Bounding an observable with 2-RDM conditions: 8 electrons in 7 orbitals of the molecule C[As]=O with its C–As bond stretched to 2.30 Å

The molecule CH₃AsO (SMILES C[As]=O), with its C–As bond stretched from 2.00 to 2.30 Å. Bond lengths in Å: As–O 1.58. We keep 8 electrons in 7 localized RHF/def2-SVP orbitals, and freeze the other 42. Filled in the mean field: 1 = σ(As–O), 2 = s(As), 3 = π(As–O), 4 = σ(C–As). Empty: 5 = π*(As–O), 6 = σ*(C–As), 7 = σ*(As–O).

H = Σ h_pq E_pq + ½ Σ (pq|rs)(E_pq E_rs − δ_qr E_ps), where E_pq = a_p†a_q + b_p†b_q, and a and b annihilate up and down electrons. Our bounds are for this finite model, defined by these rounded integrals, with h_pq = h_qp, (pq|rs) = (qp|rs) = (rs|pq) and all others zero. Repulsion integrals under 10 were replaced by their mean field. All energies are in millihartree.
h11 = −4152, h22 = −2889, h33 = −3173, h44 = −2604, h55 = −2700, h66 = −2313, h77 = −2643, h12 = −164, h14 = −50, h16 = −51, h17 = 261, h24 = −154, h26 = 88, h27 = −189, h35 = 232, h46 = 288, h47 = −10, h67 = 80
(11|11) = 823, (11|22) = 318, (11|33) = 589, (11|44) = 273, (11|55) = 429, (11|66) = 320, (11|77) = 538, (22|22) = 497, (22|33) = 283, (22|44) = 300, (22|55) = 358, (22|66) = 318, (22|77) = 351, (33|33) = 553, (33|44) = 244, (33|55) = 407, (33|66) = 281, (33|77) = 430, (44|44) = 498, (44|55) = 280, (44|66) = 423, (44|77) = 278, (55|55) = 389, (55|66) = 299, (55|77) = 373, (66|66) = 403, (66|77) = 305, (77|77) = 430
(13|13) = 71, (15|15) = 17, (16|16) = 12, (17|17) = 121, (23|23) = 16, (24|24) = 22, (25|25) = 61, (26|26) = 39, (27|27) = 46, (35|35) = 123, (37|37) = 25, (46|46) = 114, (47|47) = 10, (56|56) = 14, (57|57) = 24, (67|67) = 20
(11|12) = 17, (11|16) = 36, (11|17) = −162, (11|27) = 73, (11|35) = −133, (11|46) = −63, (11|47) = 14, (11|67) = −48, (22|17) = 44, (22|26) = 14, (22|27) = −20, (22|35) = 60, (22|46) = −76, (22|47) = −15, (22|67) = 16, (33|12) = 11, (33|16) = 25, (33|17) = −110, (33|27) = 53, (33|35) = −140, (33|46) = −49, (33|67) = −31, (44|16) = −17, (44|17) = 25, (44|24) = 37, (44|26) = −51, (44|27) = −11, (44|35) = 32, (44|46) = 60, (55|17) = −31, (55|26) = −10, (55|27) = 22, (55|35) = −29, (55|46) = −56, (55|67) = −13, (66|17) = 10, (66|24) = 19, (66|26) = −30, (66|35) = 15, (66|46) = 40, (77|16) = 17, (77|17) = −65, (77|27) = 32, (77|35) = −52, (77|46) = −58, (77|67) = −18
(12|17) = 10, (12|27) = 17, (13|15) = −21, (13|23) = 10, (13|25) = 18, (13|57) = 32, (15|37) = 17, (16|17) = −24, (16|35) = −19, (17|27) = −12, (17|35) = 92, (17|67) = 17, (23|25) = 30, (23|37) = 11, (24|26) = −28, (24|27) = −10, (25|37) = 13, (25|56) = −11, (25|57) = 14, (26|27) = 13, (27|35) = −14, (35|67) = 15, (45|56) = −10, (47|67) = −12

We want two-sided bounds on A = E72, the one-electron density matrix element between s(As) and σ*(As–O), in the lowest singlet. Which conditions matter for it? The variational 2-RDM (two-electron reduced density matrix) lower bound, or bootstrap, is a semidefinite program. Its unknowns are the one- and two-body moments (expectation values), and it minimizes ⟨H⟩ under conditions that the true state meets. The moments that it finds, the minimizer, need not be those of any state. They can be taken real, and averaged over spin rotations and the changes of orbitals' signs that leave H unchanged. We start with the sum rules ⟨N⟩ = 8, ⟨E_pq N⟩ = 8⟨E_pq⟩ and ⟨S²⟩ = 0, and with ⟨O†O⟩ ≥ 0 for every O that removes two electrons (the P condition), adds two (Q) or moves one (G). To bound A, we minimize ⟨A⟩ or ⟨−A⟩ instead, with the ceiling ⟨H⟩ ≤ −15529.33, which is just above the energy of multireference CISD (up to two electrons moved from 2222000, 2202200 or 2220020). We build several such CI states with the help of the exact eigenvector, and pick one with a small error. At each step we try further conditions, going on to larger ones, up to a limit, if none gains much. We shortlist them by their results, and from that list keep the cheapest that narrows the range at least two thirds as much as the best. Tables also give the gain in the energy bound.

For orbital 1, say, α1 = a1†a1, β1 = b1†b1, α1′ = 1 − α1, n1 = E11, m1 = 2 − n1, S1 is its spin, and s1 and d1 project on single and double occupation. A configuration lists the number of electrons in each orbital. We compare with a trial state, here the lowest singlet eigenvector, at −15529.895. Its main configurations, with their weights rounded down, are 2222000 91.3%, 2202200 3.5%, 2220020 1.7%, 1212101 0.94%, 2212100 0.73%, 2022200 0.33%. Numbers are computed in floating point unless they are called proved. Proved bounds are rounded outwards. Unproved energies and gains can be off by 1 in their last digit, as we round them so that they add up. Working uses the printed numbers, an expectation value given without working uses the unrounded moments, and a 0 may be a small number rounded.

The trial state has ⟨A⟩ = 0.0333. Adding λA to H, made Hermitian, would change its energy by λ⟨A⟩ − ½χλ² to second order, with χ = 1.43 per hartree. So actual states with a small extra energy g can shift ⟨A⟩ by about √(2χg). P, Q and G bound the energy by −15538.032, which is g = 8.702 below the ceiling, and that suggests a range of ±0.1578. Diagonalizing H + λA for all λ shows that actual singlet states within that g shift it by −0.1581 and +0.1558 at most.

Step 1. The range is −0.1263 to 0.1864, a width of 0.3127. We always look at the end that is further from the trial state's value. Here that is the lower end, the minimizer of ⟨A⟩. We show a few of the moments, rounded, in units of 10⁻⁴. We mostly pick ones that differ a lot from the trial state's, or that A or a test below depends on.
moment | meaning | trial state | minimizer
m2n6 | holes in s(As) times electrons in σ*(C–As) | 62 | 245
m4n5 | holes in σ(C–As) times electrons in π*(As–O) | 49 | 885
m4n6 | holes in σ(C–As) times electrons in σ*(C–As) | 795 | 951
n5n6 | electrons in π*(As–O) times electrons in σ*(C–As) | 55 | 976
E72 | an electron from s(As) to σ*(As–O) | 333 | −1263
E71² | a pair from σ(As–O) to σ*(As–O) | −1004 | −1305
E21E71 | electrons from σ(As–O) to s(As) and from σ(As–O) to σ*(As–O) | 13 | −94
Against the trial state, the minimizer changes the terms of H that move no electrons by +11.37. Among the others, it saves most on moving a pair from σ(As–O) to σ*(As–O) (−3.64), then a pair from σ(C–As) to σ*(C–As) (−2.39), then an electron from s(As) to σ(C–As) (−1.46).
With K = n5 + n6 + n7 electrons excited, ⟨K(K − 1)⟩/⟨K⟩ would be 1 for double excitations alone. It is 1.05 in the trial state and 2.32 in the minimizer, whose excitations come in larger bunches.

In the first two steps we search separately for broken equations ⟨[H, E_pq]⟩ = 0, and may reserve a numbered test for one of them, even if other kinds of test promise more. To find the other numbered tests, we scan thousands of simple inequalities at the minimizer, and pick a few that it breaks, favouring short ones with a large estimated gain.

(1) An eigenstate's energy doesn't change to first order when s(As) is rotated into σ*(As–O), so ⟨[H, E72]⟩ = 0. We write out the commutator's largest terms, with the moments as plain numbers, and add the others last.
⟨[H, E72]⟩ = ⟨764 E72 − 95 m3 − 112 E72E53 − 69 E53 + 117 E74 + 52 E72² + 30 n5 + …⟩ = 764(−0.1263) − 95(0.0942) − 112(0.068) − 69(0.067) + 117(0.0365) + 52(−0.0751) + 30(0.1109) + 7.1 ≈ −106.89, which is impossible.

(2) X = α2′ + α4′ − β6 takes integer values, so X(X − 1) ≥ 0.
⟨½X(X − 1)⟩ = ⟨β6 + α2′α4′ − α2′β6 − α4′β6⟩ = 262 + 18 − 61 − 238 = −19, which is impossible. The trial state gives 4.8.

Erdahl's T1 condition is ⟨O†O + OO†⟩ ≥ 0 for any sum O of products of three annihilators. The three-body terms cancel.
(3) This tests the amplitude for moving an electron from σ*(C–As) to σ*(As–O) with the T1 operators u = a2a4a6 and v = a2a4a7, writing (u,v) for ⟨u†v + vu†⟩.
(u,u) = ⟨α2α4α6 + α2′α4′α6′⟩ = ⟨α6 + α2′α4′ − α2′α6 − α4′α6⟩ = 262 + 18 − 61 − 237 = −18, which is already impossible
(v,v) = ⟨α2α4α7 + α2′α4′α7′⟩ = ⟨α7 + α2′α4′ − α2′α7 − α4′α7⟩ = 173 + 18 − 104 − 35 = 52
(u,v) = ⟨a7†a6 − a7†a6α2′ − a7†a6α4′⟩ = 9 − 44 − (−6) = −29
For O = 3u + v, (O,O) = 9(−18) + 52 + 6(−29) = −284, which is impossible. The trial state gives 24.8.

T2 is like T1, but for products of a creator followed by two annihilators. T2′ extends T2 by letting each of its two squares add its own single annihilators, on any of the same orbitals, to O. Braces limit O to some orbitals. Three sets in braces give the orbitals for each of O's three factors. We can ask that a few orbitals have a positive reduced density matrix, with only the electron numbers and spins that the other orbitals can complete. Its higher moments are new unknowns, shared with any other condition on those orbitals. The Brillouin conditions are ⟨[H, E_pq]⟩ = 0, which holds in any eigenstate.
A condition's cost is its number of Lagrange multipliers: one for an equation or inequality, and r(r + 1)/2 for each spin block with r rows, which makes 3724 for P, Q and G.
To search for good orbitals for a type of condition, we estimate the gains of many choices for the end that we look at, solve with up to three of the most promising, and list the best for that end. Other candidates may just take the orbitals of a numbered test. In all we solve with 17 conditions, and list 10.
condition | cost | energy gain | least ⟨A⟩ | greatest ⟨A⟩ | width
(1) alone | 1 | 0.000 | −0.0212 | 0.0841 | 0.1053
(3) with any coefficients | 3 | 0.545 | −0.1193 | 0.1841 | 0.3034
Brillouin conditions | 21 | 0.000 | −0.0029 | 0.0660 | 0.0689
(2) for every choice of orbitals | 105 | 0.193 | −0.1236 | 0.1859 | 0.3095
density matrix of {4,5,6} | 105 | 0.948 | −0.1171 | 0.1785 | 0.2956
density matrix of {2,4,6} | 105 | 0.549 | −0.1195 | 0.1824 | 0.3019
T1 on {2,4,6,7} | 220 | 0.998 | −0.1157 | 0.1790 | 0.2947
T2′ on {4,5,6} | 606 | 0.581 | −0.1206 | 0.1818 | 0.3024
T1 on {1,6,7}{2,4,7}{1,2,4,6} | 721 | 1.425 | −0.1106 | 0.1756 | 0.2862
T2 on {3,5,6}†{3,5}{3,4,5,6} | 786 | 0.333 | −0.1233 | 0.1835 | 0.3068
The Brillouin conditions close 0% of the energy gap, but 78% of the range. We keep (1) alone.

Step 2. We look at the lower end, the minimizer of ⟨A⟩.
moment | meaning | trial state | minimizer
m2n6 | holes in s(As) times electrons in σ*(C–As) | 62 | 288
n5n6 | electrons in π*(As–O) times electrons in σ*(C–As) | 55 | 978
E72 | an electron from s(As) to σ*(As–O) | 333 | −212
E74 | an electron from σ(C–As) to σ*(As–O) | 6 | 969
E71² | a pair from σ(As–O) to σ*(As–O) | −1004 | −1334
⟨K(K − 1)⟩/⟨K⟩ is 2.56, against 1.05 in the trial state.

(4) An eigenstate's energy doesn't change to first order when σ*(As–O) is rotated into σ(C–As), so ⟨[H, E47]⟩ = 0.
⟨[H, E47]⟩ = ⟨−595 E74 + 4 + 130 E64E74 + 84 E53E74 − 117 E72 − 28 E62E72 − 50 E71 + …⟩ = −595(0.0969) + 4 + 130(0.0257) + 84(0.0372) − 117(−0.0212) − 28(−0.0668) − 50(0.0368) + (−3.09) ≈ −47.77, which is impossible.

(5) X = α2′ + α4′ − α6 takes integer values, so X(X − 1) ≥ 0.
⟨½X(X − 1)⟩ = ⟨α6 + α2′α4′ − α2′α6 − α4′α6⟩ = 270 + 18 − 72 − 242 = −26, which is impossible. The trial state gives 4.1.

The stability condition is ⟨[O†, [H, O]]⟩ ≥ 0 for every combination O of the E_pq, which keeps N and S and so can't lower the energy.
We solve with 17 conditions, and list 9.
condition | cost | energy gain | least ⟨A⟩ | greatest ⟨A⟩ | width
(5) alone | 1 | 0.188 | −0.0193 | 0.0841 | 0.1034
(4) alone | 1 | 0.000 | −0.0150 | 0.0776 | 0.0926
Brillouin conditions | 21 | 0.000 | −0.0029 | 0.0660 | 0.0689
(5) for every choice of orbitals | 35 | 0.223 | −0.0192 | 0.0841 | 0.1033
density matrix of {4,5,6} | 105 | 0.948 | −0.0181 | 0.0820 | 0.1001
T2′ on {2,4,6,7}†{6}{2,4} | 336 | 0.467 | −0.0189 | 0.0834 | 0.1023
T2 on {2,6,7} | 423 | 0.385 | −0.0198 | 0.0835 | 0.1033
T1 on {1,2,4,6,7} | 875 | 1.612 | −0.0136 | 0.0796 | 0.0932
stability condition | 1225 | 0.000 | −0.0212 | 0.0841 | 0.1053
We keep the Brillouin conditions.

Step 3. We look at the lower end, the minimizer of ⟨A⟩.
moment | meaning | trial state | minimizer
d7 | σ*(As–O) doubly occupied | 46 | 107
m3n7 | holes in π(As–O) times electrons in σ*(As–O) | 170 | 407
n5n6 | electrons in π*(As–O) times electrons in σ*(C–As) | 55 | 937
E72 | an electron from s(As) to σ*(As–O) | 333 | −29
E71² | a pair from σ(As–O) to σ*(As–O) | −1004 | −1337
⟨K(K − 1)⟩/⟨K⟩ is 2.61, against 1.05 in the trial state.

(6) The spin of σ*(As–O) can't pair fully with σ(As–O) and π*(As–O) at once. They have spin j ≤ 1, and its product with a spin ½ is at least −(j + 1)/2. So S7·(S1 + S5) ≥ −s7.
⟨s7 + S1·S7 + S5·S7⟩ = 85 + (−42) + (−63) = −20, which is impossible. The trial state gives 49.

(7) X = α1′ + α3′ − α7 takes integer values, so X(X − 1) ≥ 0.
⟨½X(X − 1)⟩ = ⟨α7 + α1′α3′ − α1′α7 − α3′α7⟩ = 149 + 14 − 93 − 96 = −26, which is impossible. The trial state gives 21.

We solve with 21 conditions, and list 10. From a long list like this one we also drop some at random, but never the best of all for that end.
condition | cost | energy gain | least ⟨A⟩ | greatest ⟨A⟩ | width
(7) for every choice of orbitals | 35 | 0.230 | −0.0011 | 0.0657 | 0.0668
density matrix of {1,5,7} | 105 | 0.003 | −0.0027 | 0.0660 | 0.0687
density matrix of {1,3,7} | 105 | 0.000 | −0.0023 | 0.0659 | 0.0682
density matrices of {2,3,5}, {2,6,7} and {4,6,7} | 315 | 1.103 | 0.0011 | 0.0647 | 0.0636
stability condition | 1225 | 0.000 | −0.0029 | 0.0660 | 0.0689
T1 on {1,2,6}{1,2,4,7}{3,4,6,7} | 1786 | 1.766 | 0.0037 | 0.0628 | 0.0591
T2 on {1,2,4,7}†{2,3,5}{3,5,7} | 1896 | 0.825 | −0.0002 | 0.0642 | 0.0644
T1 on {1,2,3,4,6,7} | 2695 | 2.408 | 0.0049 | 0.0609 | 0.0560
T2′ on {2,3,4,5}†{1,3,5}{2,3,4,5} | 4761 | 0.738 | −0.0003 | 0.0650 | 0.0653
T1 on {1,2,3,6}{4,5,6,7}{2,3,4,5,6,7} | 4839 | 3.573 | 0.0083 | 0.0570 | 0.0487
We keep T1 on {1,2,3,6}{4,5,6,7}{2,3,4,5,6,7}.

Step 4. We look at the lower end, the minimizer of ⟨A⟩.
moment | meaning | trial state | minimizer
d6 | σ*(C–As) doubly occupied | 211 | 251
m4n5 | holes in σ(C–As) times electrons in π*(As–O) | 49 | 531
S1·S5 | spin correlation of σ(As–O) and π*(As–O) | 20 | 29
E72 | an electron from s(As) to σ*(As–O) | 333 | 83
E64² | a pair from σ(C–As) to σ*(C–As) | −2753 | −2966
⟨K(K − 1)⟩/⟨K⟩ is 1.93, against 1.05 in the trial state.

(8) This tests the spins and occupations of σ(As–O), π(As–O) and σ*(As–O) with the T2 operators u = b1†a1a3, v = b6†a3a6 and w = b7†a3a7.
(u,u) = ⟨α1β1′α3 + α1′β1α3′⟩ = ⟨β1′ − α1′β1′ + α1′α3′ − β1′α3′⟩ = 88 − 41 + 15 − 41 = 21
(v,v) = ⟨α3α6β6′ + α3′α6′β6⟩ = ⟨α6 − α3′α6 + α3′β6 − α6β6⟩ = 265 − 125 + 126 − 251 = 15
(w,w) = ⟨α3α7β7′ + α3′α7′β7⟩ = ⟨α7 − α3′α7 + α3′β7 − α7β7⟩ = 127 − 54 + 58 − 63 = 68
(u,v) = ⟨a1†b6†b1a6⟩ = 5
(u,w) = ⟨a1†b7†b1a7⟩ = 35
(v,w) = ⟨−a6†b7†b6a7⟩ = −11
For O = 5u − 3v − 3w, (O,O) = 25(21) + 9(15) + 9(68) − 30(5) − 30(35) + 18(−11) = −126, which is impossible. The trial state gives 231.

(9) The spin of π*(As–O) can couple to σ(As–O) only while that holds one electron, and S1·S5 is −¾ in a singlet and ¼ in a triplet. So S1·S5 ≤ ¼ s1.
⟨¼ s1 − S1·S5⟩ = ¼(94) − 29 = −5.5, which is impossible. The trial state gives 9.4.

Doublet or quartet limits O to that spin. A triangle inequality says that the probabilities of an occupation pattern on three spin orbitals and of its opposite have a nonnegative sum.
We solve with 18 conditions, and list 10.
condition | cost | energy gain | least ⟨A⟩ | greatest ⟨A⟩ | width
(9) alone | 1 | 0.001 | 0.0084 | 0.0570 | 0.0486
density matrix of {1,5} | 15 | 0.001 | 0.0084 | 0.0570 | 0.0486
all triangle inequalities | 728 | 0.000 | 0.0083 | 0.0570 | 0.0487
density matrix of {1,3,6,7} | 902 | 0.069 | 0.0089 | 0.0570 | 0.0481
stability condition | 1225 | 0.000 | 0.0083 | 0.0570 | 0.0487
density matrices of {1,3,5,7} and {2,4,6,7} | 1804 | 1.019 | 0.0112 | 0.0546 | 0.0434
quartet T2 on {1,2,3,5,7}†{1,2,3,5,7}{2,3,5,6,7} | 2850 | 1.074 | 0.0104 | 0.0547 | 0.0443
all of T1 | 6958 | 1.104 | 0.0114 | 0.0543 | 0.0429
T2′ on {1,2,3,5,6}†{3,5,7}{1,2,3,5} | 7363 | 0.590 | 0.0096 | 0.0556 | 0.0460
T2 on {1,2,3,5,6,7}†{1,2,3,6}{2,3,5,7} | 17277 | 1.662 | 0.0123 | 0.0533 | 0.0410
We keep the density matrices of {1,3,5,7} and {2,4,6,7}.

Step 5. We look at the lower end, the minimizer of ⟨A⟩.
moment | meaning | trial state | minimizer
m3n6 | holes in π(As–O) times electrons in σ*(C–As) | 53 | 496
n5n6 | electrons in π*(As–O) times electrons in σ*(C–As) | 55 | 518
E72 | an electron from s(As) to σ*(As–O) | 333 | 112
E64² | a pair from σ(C–As) to σ*(C–As) | −2753 | −2948
E71E35 | electrons from σ(As–O) to σ*(As–O) and from π*(As–O) to π(As–O) | 467 | 385
⟨K(K − 1)⟩/⟨K⟩ is 1.77, against 1.05 in the trial state.

We solve with 14 conditions, and list 9.
condition | cost | energy gain | least ⟨A⟩ | greatest ⟨A⟩ | width
all triangle inequalities | 728 | 0.000 | 0.0112 | 0.0546 | 0.0434
density matrix of {2,4,5,6} | 902 | 0.583 | 0.0135 | 0.0536 | 0.0401
T2 on {2,3,4,6} | 2380 | 0.205 | 0.0119 | 0.0543 | 0.0424
T2 on {1,2,3,5,6,7}†{2,3,5}{3,5,6} | 4236 | 0.094 | 0.0118 | 0.0545 | 0.0427
doublet T1 on {5,6,7}{1,2,3,4,5,6}{1,2,3,4,6,7} | 4278 | 0.157 | 0.0116 | 0.0542 | 0.0426
T1 on {3,5,6,7}{1,3,5,6,7}{1,2,4,5,6,7} | 4381 | 0.194 | 0.0117 | 0.0541 | 0.0424
doublet T1 | 6328 | 0.715 | 0.0138 | 0.0527 | 0.0389
all of T1 | 6958 | 0.715 | 0.0138 | 0.0527 | 0.0389
T2′ on {2,3,4,5,7}†{2,3,5,6}{2,3,4,5,6} | 10053 | 0.398 | 0.0129 | 0.0539 | 0.0410
We keep the density matrix of {2,4,5,6}.

Step 6. We look at the upper end, the minimizer of ⟨−A⟩.
moment | meaning | trial state | minimizer
m3 | holes in π(As–O) | 962 | 1432
n5 | electrons in π*(As–O) | 1035 | 1543
E53 | an electron from π(As–O) to π*(As–O) | 929 | 1128
E72 | an electron from s(As) to σ*(As–O) | 333 | 536
E53² | a pair from π(As–O) to π*(As–O) | −3705 | −4495

We solve with 9 conditions, and list 7.
condition | cost | energy gain | least ⟨A⟩ | greatest ⟨A⟩ | width
quartet T1 | 630 | 0.015 | 0.0135 | 0.0535 | 0.0400
all triangle inequalities | 728 | 0.000 | 0.0135 | 0.0536 | 0.0401
density matrix of {1,2,4,7} | 902 | 0.202 | 0.0145 | 0.0525 | 0.0380
T2 on {1,2,3,5,7}†{2,5,7}{1,2,3,5,7} | 6600 | 0.286 | 0.0140 | 0.0525 | 0.0385
doublet T2 on {1,2,3,5,7}†{1,2,3,5}{2,3,5,7} | 6670 | 0.351 | 0.0142 | 0.0525 | 0.0383
all of T1 | 6958 | 0.656 | 0.0158 | 0.0517 | 0.0359
T2′ on {1,2,3,5,7}†{1,3,5,7}{1,2,3,5,6} | 16513 | 0.987 | 0.0159 | 0.0499 | 0.0340
We keep all of T1.

For comparison, we add whole conditions to P, Q and G in place of ours.
condition | cost | energy gap | width | width with the Brillouin conditions too
all of T1 | 6958 | 3.460 | 0.2134 | 0.0428
all of T2′ | 74781 | 0.167 | 0.0913 | 0.0174

For the conditions that we kept, the Lagrange multipliers write A and −A as constants plus terms with nonnegative expectation values (sum-of-squares certificates, too long to print). Rounding them and the trial state, checking in exact arithmetic and rounding the result outwards proves 0.0157 ≤ ⟨A⟩ ≤ 0.0517.